Bounds on ground-state correlations in the Hubbard model on a chain with four-rings and four sites per cell at n = 1

Spin-½ electrons move on an infinite one-dimensional lattice with sites A, B, C and D in each cell. Each cell's bonds, with the far end's cell offset in brackets, are of three types:
  α: A–B, A–D
  β: B–C, C–D
  γ: A–A(1)
Coordination numbers are 4 for A, and 2 for B, C and D.

  H = −Σ_bonds t T_ij + Σ_sites (U/2) q_i²,

with T_ij = Σ_σ (c†_iσ c_jσ + h.c.) and q_i = n_i − 1. Here t = 1 and U = 4. There is n = 1 electron per site, and e is the ground-state energy per site. What can be proved about ⟨q(A0)²⟩ and ⟨T(A0,A1)⟩ and about other local means, in any ground state averaged over the translations and point symmetries of H? Sites are named by position, so B1 is site B of cell 1.

Bounds and proved ranges are rounded outwards (lower ends down, upper ends up), and a tiny safety margin can shift even round values. Percentages and ratios come from the printed numbers.

Averaging also over spin rotations and the particle–hole symmetry changes none of the means bounded here. The state's expectation values (moments) have the given density, and obey four more kinds of constraint. Minimizing and maximizing a mean over all symmetric moments that do so is a semidefinite program, whose dual certifies the range.

Positivity: ⟨O†O⟩ ≥ 0 for every O on one bond, and for all linear combinations of the following. Operators are taken from windows: those of radius 0 to 4, counted in bonds, around the site C0 hold 1, 3, 4, 6 and 12 sites. The largest supplies c_i; b_i. That of radius 3 supplies S_i; {n_i, n_i²}; c_i c_i; c†_i c_j; c_i c_j; q_i c_j; S_i c_j; c†_i c_j c_j; S_i S_j; c†_i c_j c_k. Here a pair i, j is a bond; a triple i, j, k is any three connected sites; b_iσ = (2n_i,−σ − 1)c_iσ; S is the spin. Adjoints and all spin components are included. Positivity is also imposed for all O on the sites A0 B0 D0, B0 C0 D0, A0 B0 C0, A0 B0 A1 and A0 A1 A2. These involve 509 moments and give e ≥ −0.6461.

Energy: a ground state lies below every trial state. Uncorrelated sites, filled at random so as to minimize just the on-site terms, have energy 0. A Hartree–Fock state in a doubled cell (local spins up to 0.41, hardly any net spin) gives e ≤ −0.5383. Matrix-product states of bond dimension 16, 40 and 100 give e ≤ −0.6014, −0.6059 and −0.6082. So the moments' energy is held below −0.6082.

Stationarity: ⟨[H, O]⟩ = 0 for every number-conserving O. A search among O of low degree gave 34 independent equations with no new moments, raising the bound to −0.6359. Of five simple examples, the three most violated without stationarity follow. We write P_ij = c†_i↑ c†_i↓ c_j↓ c_j↑ + h.c., X_ij = Σ_σ (c†_iσ c_jσ + h.c.)(n_i,−σ − ½), Y_ij = Σ_σ (c†_iσ c_jσ + h.c.)(n_i,−σ − n_j,−σ)², S_ij = ½ c†_i σ c_j + h.c. (σ being the Pauli matrices) and R_kij = c†_k↑ c†_k↓ (c_i↓ c_j↑ + c_j↓ c_i↑) + h.c.
O = Σ_σ (n_i,−σ − ½) c†_iσ c_jσ − h.c., with i = A2, j = A1, gives after merging equivalent terms
  −1 + 2⟨q(A1)²⟩ − ⟨q(A1) q(A2)⟩ + 4⟨S(A1)·S(A2)⟩ + 2⟨P(A1,A2)⟩ + 2⟨Y(A1,A2)⟩ + 2⟨X(A1,B2)⟩ + ⟨X(A0,A2)⟩ − ⟨q(A2) T(A1,B2)⟩ + 4⟨S(A2)·S(A1,B2)⟩ + 2⟨R(A2,A1,B2)⟩ − 0.5⟨q(A2) T(A1,A3)⟩ + 2⟨S(A2)·S(A1,A3)⟩ + ⟨R(A2,A1,A3)⟩ = 0.
From the best trial state's unrounded means these terms are about −1.000, 0.497, 0.054, −0.686, 0.109, 1.085, 0.055, 0.029, 0.106, −0.406, 0.212, 0.056, −0.227 and 0.111, with sum −0.005. Without stationarity, the moments found at the lowest and highest ⟨q(A0)²⟩ make it −1.45 and 1.29.
O = Σ_σ (n_i,−σ − ½) c†_iσ c_jσ − h.c., with i = A0, j = B0, gives after merging equivalent terms
  −1 + 2⟨q(A0)²⟩ − ⟨q(A0) q(B0)⟩ + 4⟨S(A0)·S(B0)⟩ + 2⟨P(A0,B0)⟩ + 2⟨Y(A0,B0)⟩ + ⟨X(A0,C0)⟩ − 0.5⟨q(A0) T(B0,D0)⟩ + 2⟨S(A0)·S(B0,D0)⟩ + ⟨R(A0,B0,D0)⟩ − ⟨q(A0) T(B0,A1)⟩ + 4⟨S(A0)·S(B0,A1)⟩ + 2⟨R(A0,B0,A1)⟩ = 0.
From the best trial state's unrounded means these terms are about −1.00000, 0.49650, 0.04937, −1.02416, 0.09874, 1.16850, 0.08420, 0.04937, 0.06550, 0.09873, 0.10608, −0.40580 and 0.21214, with sum −0.00083. Without stationarity, the moments found at the lowest and highest ⟨q(A0)²⟩ make it −0.86 and 0.57.
O = Σ_σ (n_i,−σ − ½) c†_iσ c_jσ − h.c., with i = B0, j = A0, gives after merging equivalent terms
  −1 + 2⟨q(B0)²⟩ − ⟨q(A0) q(B0)⟩ + 4⟨S(A0)·S(B0)⟩ + 2⟨P(A0,B0)⟩ + 2⟨Y(A0,B0)⟩ + ⟨X(B0,D0)⟩ + 2⟨X(B0,A1)⟩ − 0.5⟨q(B0) T(A0,C0)⟩ + 2⟨S(B0)·S(A0,C0)⟩ + ⟨R(B0,A0,C0)⟩ = 0.
From the best trial state's unrounded means these terms are about −1.00000, 0.29818, 0.04937, −1.02416, 0.09874, 1.16850, 0.13462, 0.06614, 0.06426, 0.01532 and 0.12852, with sum −0.00051. Without stationarity, the moments found at the lowest and highest ⟨q(A0)²⟩ make it −0.55 and 0.24.

Stability: the state is a ground state of H − μN for some chemical potential μ, so ⟨O†[H − μN, O]⟩ ≥ 0. This is imposed for linear combinations of one-site operators from the window of radius 3. Particle–hole symmetry allows μ = 0, so they may add or remove particles. For Hermitian O it is the sum rule ⟨[O, [H, O]]⟩ ≥ 0:
  O = q(A0) gives 2⟨T(A0,B0)⟩ + 2⟨T(A0,A1)⟩ ≥ 0.

The table has the proved ranges as constraints are added, and then as some are weakened again.
constraints | ⟨q(A0)²⟩ | ⟨T(A0,A1)⟩ | seconds
single bonds and energy | 0.001 to 0.932 | −1.989 to 2.000 | <0.1
positivity and energy | 0.125 to 0.423 | 0.439 to 1.179 | 4
+ stationarity | 0.204 to 0.365 | 0.534 to 1.101 | 5
+ stability | 0.204 to 0.365 | 0.534 to 1.101 | 5
all four, with the mean-field ceiling −0.5383 | 0.149 to 0.449 | 0.128 to 1.175 | 5
no energy ceiling | 0.020 to 0.462 | −0.001 to 1.207 | 5
no energy ceiling and no stability | 0.000 to 1.000 | −1.248 to 1.248 | 4
For ⟨q(A0)²⟩, stationarity narrows the range by 46%. With no ceiling it is 2.7 times as wide, and there stability cuts 56% of the range. For ⟨T(A0,A1)⟩, stationarity narrows the range by 23%. With no ceiling it is 2.1 times as wide, and there stability cuts 52% of the range.

With all constraints, the proved ranges are these, beside uncertified values.
mean | bonds apart | proved range | best trial state | mean field
⟨q(A0)²⟩ | 0 | 0.204 to 0.365 | 0.248 | 0.286
⟨q(B0)²⟩ | 0 | 0.131 to 0.184 | 0.149 | 0.163
⟨q(C0)²⟩ | 0 | 0.141 to 0.231 | 0.168 | 0.177
⟨T(A0,A1)⟩ | 1 | 0.534 to 1.101 | 0.731 | 0.733
⟨T(B0,C0)⟩ | 1 | 0.772 to 1.020 | 0.878 | 0.799
⟨T(A0,B0)⟩ | 1 | 0.475 to 0.781 | 0.687 | 0.700
⟨S(B0)·S(C0)⟩ | 1 | −0.408 to −0.225 | −0.382 | −0.225
⟨S(A0)·S(B0)⟩ | 1 | −0.358 to −0.021 | −0.256 | −0.180
⟨S(A0)·S(A1)⟩ | 1 | −0.339 to −0.004 | −0.172 | −0.157
⟨S(B0)·S(D0)⟩ | 2 | 0.034 to 0.188 | 0.179 | 0.173
⟨q(B0) q(C0)⟩ | 1 | −0.097 to −0.058 | −0.075 | −0.080
⟨q(A0) q(B0)⟩ | 1 | −0.068 to −0.020 | −0.049 | −0.061
⟨q(A0) q(A1)⟩ | 1 | −0.147 to −0.006 | −0.054 | −0.067
⟨q(B0) q(A1)⟩ | 2 | −0.060 to 0.050 | −0.003 | −0.002
⟨P(A0,B0)⟩ | 1 | 0.021 to 0.067 | 0.049 | 0.061
⟨P(B0,C0)⟩ | 1 | 0.060 to 0.095 | 0.075 | 0.080

The sign of the spin correlation is antiferromagnetic for ⟨S(B0)·S(C0)⟩, ⟨S(A0)·S(B0)⟩ and ⟨S(A0)·S(A1)⟩, and ferromagnetic for ⟨S(B0)·S(D0)⟩. The ranges prove, for instance, ⟨q(A0)²⟩ > ⟨q(B0)²⟩. The energy itself is known to 4.6% of the 0.6082 gained over the uncorrelated sites: −0.6359 ≤ e ≤ −0.6082.